A donor in a prolate valley and a parabolic well

The masses along x, y and z are 1, 1 and 5. In effective atomic units H = ½p_x² + ½p_y² + 0.1p_z² + 0.001z² − 1/r. Enclose E, the lowest level with L_z = m = 0 and even parity under z → −z, in the 3D continuum.

Bounds are rounded outwards (lower ones down, upper ones up). Gaps and percentages come from the printed numbers.

Without the attraction the spectrum starts at E₀ = 0.01, the zero-point energy of the well.

Lowering every inverse mass to 0.2 and dropping the harmonic term leaves a Coulomb level with n = 1, so E ≥ −1/(2·0.2·1²) ≥ −2.5000. The kinetic energy contains 0.1(p_x² + p_y² + p_z²) and 0.4(p_x² + p_y²). Each can take part of the charge, as a Coulomb problem in 3 and 2 dimensions with n ≥ 1 and 1/2. Shares in the ratio 0.2 : 0.2 give E ≥ −1/0.8 ≥ −1.2500. From above, the trial function e^(−λr) with nℓ = 1s has ⟨H⟩ = (11/30)λ² − λ + 0.001/λ², and λ = 1.4 gives E ≤ −0.6808.

To prove E ≥ ε, show that H − ε has no negative eigenvalue. For a share t of the kinetic energy, write H − ε = [t(p² + λ²)/2 − 1/r] + W. The bracket is diagonal in the Sturmians, which are Coulomb functions with the common exponent λ and ⟨1/r⟩ = 1. Its entries are tλn − 1, with n = radial nodes + ℓ + 1, so only the first few are negative. W is a sum of squares ‖Xψ‖². Projecting each Xψ on a few Sturmians can only lower it, and leaves a finite matrix (Bazley–Fox).

Take t = 0.2, λ = 3.2 and ε = −1.0241, so that W = 0.4(p_x² + p_y²) + 0.001z² + 0.0001. Drop the last term, which is positive. Let c₁ to c₈ be ψ's coefficients on (nℓ) = 1s, 2s, 3s, 3d, 4s, 4d, 5s, 5d. The bracket is nonnegative on all others, and on these it gives
  −0.36c₁² + 0.28c₂² + 0.92c₃² + 0.92c₄² + 1.56c₅² + 1.56c₆² + 2.2c₇² + 2.2c₈².
Projected on n ≤ 3, the term in p_x² + p_y² adds
  0.7680(c₁ + (√2/3)c₂ − (√3/3)c₃ + (√6/3)c₄ − (1/3)c₅ + (1/3)c₆)²
  + 0.8533(c₂ − (√2/2)c₅ + (√2/2)c₆)².
The term in z² adds
  3.052e-5(c₁ − 2.121c₂ + 1.732c₃ + 2.449c₄ − 0.5000c₅ − 1.000c₆)²
  + 7.629e-5(c₂ − 2.449c₃ − 1.386c₄ + 2.121c₅ + 2.546c₆ − 0.6325c₇ − 1.058c₈)².
The sum has the diagonal 0.408, 1.30, 1.18, 1.43, 2.07, 2.07, 2.20, 2.20. Eliminating c₈ down to c₁ gives the pivots 2.20, 2.20, 2.07, 1.95, 1.40, 1.08, 0.869, 0.026. With no negative pivots, E ≥ −1.0241.

Now every square is projected on n ≤ N + 1 and ℓ ≤ max ℓ + 1. The upper bound is Rayleigh–Ritz's on n ≤ N, with its own λ, and both are checked in interval arithmetic.
N | max ℓ | functions | λ | t | lower | upper | gap/binding | seconds, given λ
1 | 0 | 1 | 3.5 | 0.17 | −1.05 | −0.68 | 0.46 | 0.04
2 | 1 | 2 | 3 | 0.19 | −1.01 | −0.68 | 0.41 | 0.04
3 | 2 | 4 | 2.9 | 0.19 | −0.835 | −0.769 | 0.082 | 0.04
5 | 4 | 9 | 2.9 | 0.19 | −0.804 | −0.7867 | 0.022 | 0.03
7 | 6 | 16 | 4 | 0.1 | −0.7957 | −0.7897 | 0.0075 | 0.04
10 | 9 | 30 | 4 | 0.099 | −0.7929 | −0.79064 | 0.0028 | 0.04
14 | 13 | 56 | 5 | 0.063 | −0.79154 | −0.790871 | 8.4e-4 | 0.03
20 | 17 | 108 | 6 | 0.044 | −0.79110 | −0.790913 | 2.3e-4 | 0.05
28 | 21 | 198 | 8 | 0.024 | −0.790974 | −0.7909189 | 6.9e-5 | 0.07
40 | 27 | 378 | 10 | 0.016 | −0.790935 | −0.7909202 | 1.8e-5 | 0.2
55 | 35 | 684 | 15 | 0.0071 | −0.7909247 | −0.7909204 | 5.4e-6 | 0.8
The binding energy obeys 0.8009204 ≤ E₀ − E ≤ 0.8009247, and relative gaps use its lower end. The earlier lower bounds fall short of the best upper one by 213% (heaviest mass), 57% (split charge) and 29% (the worked projection).

At N = 28 and ε = −0.790974, W = 0.488(p_x² + p_y²) + 0.088|p_z − 0.1iz|² + 0.00012z² + 0.031774. Without the term in p_x² + p_y², the bound is −9.1; without |p_z − 0.1iz|², the bound is −1.18; without z², the bound is −0.790994.

Keeping only the lowest angular momenta, at N = 28 and the same λ, with t searched afresh:
max ℓ | its weight in ψ at N = 55 (uncertified) | lower | upper
0 | 0.9100 | −1.10 | −0.68
2 | 0.0824 | −0.813 | −0.775
4 | 0.0069 | −0.7931 | −0.7889
6 | 6.2e-4 | −0.79121 | −0.79068
8 | 6.0e-5 | −0.791000 | −0.790890

The best Ritz function's moments (uncertified), with the first trial's in brackets, are ⟨1/r⟩ ≈ 1.58 (1.40), ⟨x² + y²⟩ ≈ 1.13 (1.02), ⟨z²⟩ ≈ 0.166 (0.510), ⟨p_x² + p_y²⟩ ≈ 1.20 (1.31) and ⟨p_z²⟩ ≈ 1.90 (0.653).

Other levels, bounded the same way:
sector | level | lower | upper | level − E ≥ | ≤
m = 1, even in z | 1 | −0.15987 | −0.15986 | 0.63105 | 0.63107
m = 2, even in z | 1 | −0.06221 | −0.06220 | 0.72871 | 0.72873

Varying the coefficient of z²:
coefficient of z² | E₀ | binding at least | at most
0.00016 | 0.004 | 0.79505 | 0.79508
0.00064 | 0.008 | 0.79898 | 0.79900
0.001 | 0.01 | 0.80092 | 0.80093
0.00256 | 0.016 | 0.80666 | 0.80668